Ground state of a quantum tree with six Dirichlet ends

The wires are AB, BC, CD, CE, CF, DG, FI, GH, HK, IJ, IL, KM, BO, DO, FO, GO, HO, KO of length 1. On each, the Hamiltonian is −d²/dx². At an end marked O, ψ = 0. At the vertices A to M, ψ is continuous and its outgoing slopes add up to zero. Bound the lowest level λ₁.

Bounds are rounded outwards (lower ones down, upper ones up), and the tabulated energies are rounded up. Gaps come from the printed bounds.

The total length is 18, and cutting AB, CE, FI, IJ, IL or KM would isolate a part from O, so rearrangement onto an interval with one free end gives λ₁ ≥ π²/1296 ≥ 0.00761.

The torsion function w solves −w″ = 1. Its vertex values, named after the vertices, obey Σ(own − neighbour's)/ℓ = Σℓ/2, summed over a vertex's wires, of lengths ℓ:

2A − 2B = 1
−2A + 6B − 2C = 3
−B + 4C − D − E − F = 2
−2C + 6D − 2G = 3
−2C + 2E = 1
−2C + 6F − 2I = 3
−2D + 6G − 2H = 3
−2G + 6H − 2K = 3
−2F + 6I − 2J − 2L = 3
−2I + 2J = 1
−2H + 6K − 2M = 3
−2I + 2L = 1
−2K + 2M = 1

So (A, B, C, D, E, F, G, H, I, J, K, L, M) = (384, 329, 438, 271, 493, 439, 210, 194, 714, 769, 207, 769, 262)/110.

wire | ℓ | w, with x from the first end | maximum | ∫w | ∫w²
AB | 1 | 192/55 − x²/2 | 3.491 at A | 3.324 | 11.07
BC | 1 | 329/110 + 82x/55 − x²/2 | 3.982 at C | 3.570 | 12.83
CD | 1 | 219/55 − 56x/55 − x²/2 | 3.982 at C | 3.306 | 11.12
CE | 1 | 219/55 + x − x²/2 | 4.482 at E | 4.315 | 18.64
CF | 1 | 219/55 + 28x/55 − x²/2 | 4.111 at x = 28/55 | 4.070 | 16.56
DG | 1 | 271/110 − 3x/55 − x²/2 | 2.464 at D | 2.270 | 5.18
FI | 1 | 439/110 + 3x − x²/2 | 6.491 at I | 5.324 | 28.87
GH | 1 | 21/11 + 39x/110 − x²/2 | 1.972 at x = 39/110 | 1.920 | 3.69
HK | 1 | 97/55 + 34x/55 − x²/2 | 1.955 at x = 34/55 | 1.906 | 3.64
IJ | 1 | 357/55 + x − x²/2 | 6.991 at J | 6.824 | 46.59
IL | 1 | 357/55 + x − x²/2 | 6.991 at L | 6.824 | 46.59
KM | 1 | 207/110 + x − x²/2 | 2.382 at M | 2.215 | 4.93
BO | 1 | 329/110 − 137x/55 − x²/2 | 2.991 at B | 1.579 | 3.24
DO | 1 | 271/110 − 108x/55 − x²/2 | 2.464 at D | 1.315 | 2.24
FO | 1 | 439/110 − 192x/55 − x²/2 | 3.991 at F | 2.079 | 5.65
GO | 1 | 21/11 − 31x/22 − x²/2 | 21/11 at G | 1.038 | 1.38
HO | 1 | 97/55 − 139x/110 − x²/2 | 1.764 at H | 0.965 | 1.19
KO | 1 | 207/110 − 76x/55 − x²/2 | 1.882 at K | 1.024 | 1.35

For a positive function, the least value of −w″/w is a lower bound (Barta), so λ₁ ≥ 1/max w ≥ 0.1430. As a trial state, w gives λ₁ ≤ ∫w/∫w² ≈ 53.87/224.8, at most 0.2397.

Grounding one more vertex (ψ = 0 there) gives a lowest level of at most λ₂. The new torsion function peaks at 6.665 for A, 6.285 for B, 5 for C, 51/8 for D, 6.135 for E, 3 for F, 34/5 for G, 90/13 for H, 85/26 for I, 3.668 for J, 6.963 for K, 3.668 for L and 6.978 for M. With F grounded it has A = 367/144, B = 295/144, C = 151/72, D = 251/144, E = 187/72, G = 235/144, H = 119/72, I = 5/2, J = 3, K = 263/144, L = 3, M = 335/144 and peaks at J and at L, so Barta gives λ₂ ≥ 0.333.

With more digits, the energy of w is 53.868/224.76 ≈ 0.23967, and its variance is 18/224.76 − 0.23967² ≈ 0.02264. Temple's bound is 0.23967 − 0.02264/(0.333 − 0.23967), which leaves nothing. Each further step solves −v″ = w and replaces w by v. The table gives its energy and variance, and Temple's bound both with λ₂ ≥ 0.333 and with λ₂ ≥ 0.481, which an exact count of levels proves.

step | upper | variance | lower, with 0.333 | with 0.481 | smaller gap/upper | time so far
1 | 0.2397 | 0.02264 | no bound | 0.1458 | 39% | <1 ms
2 | 0.20313 | 0.00210 | 0.1869 | 0.1955 | 3.8% | 3 ms
3 | 0.19752 | 0.00031 | 0.1952 | 0.1964 | 0.57% | 6 ms
4 | 0.196657 | 4.8×10⁻⁵ | 0.19630 | 0.19648 | 0.090% | 9 ms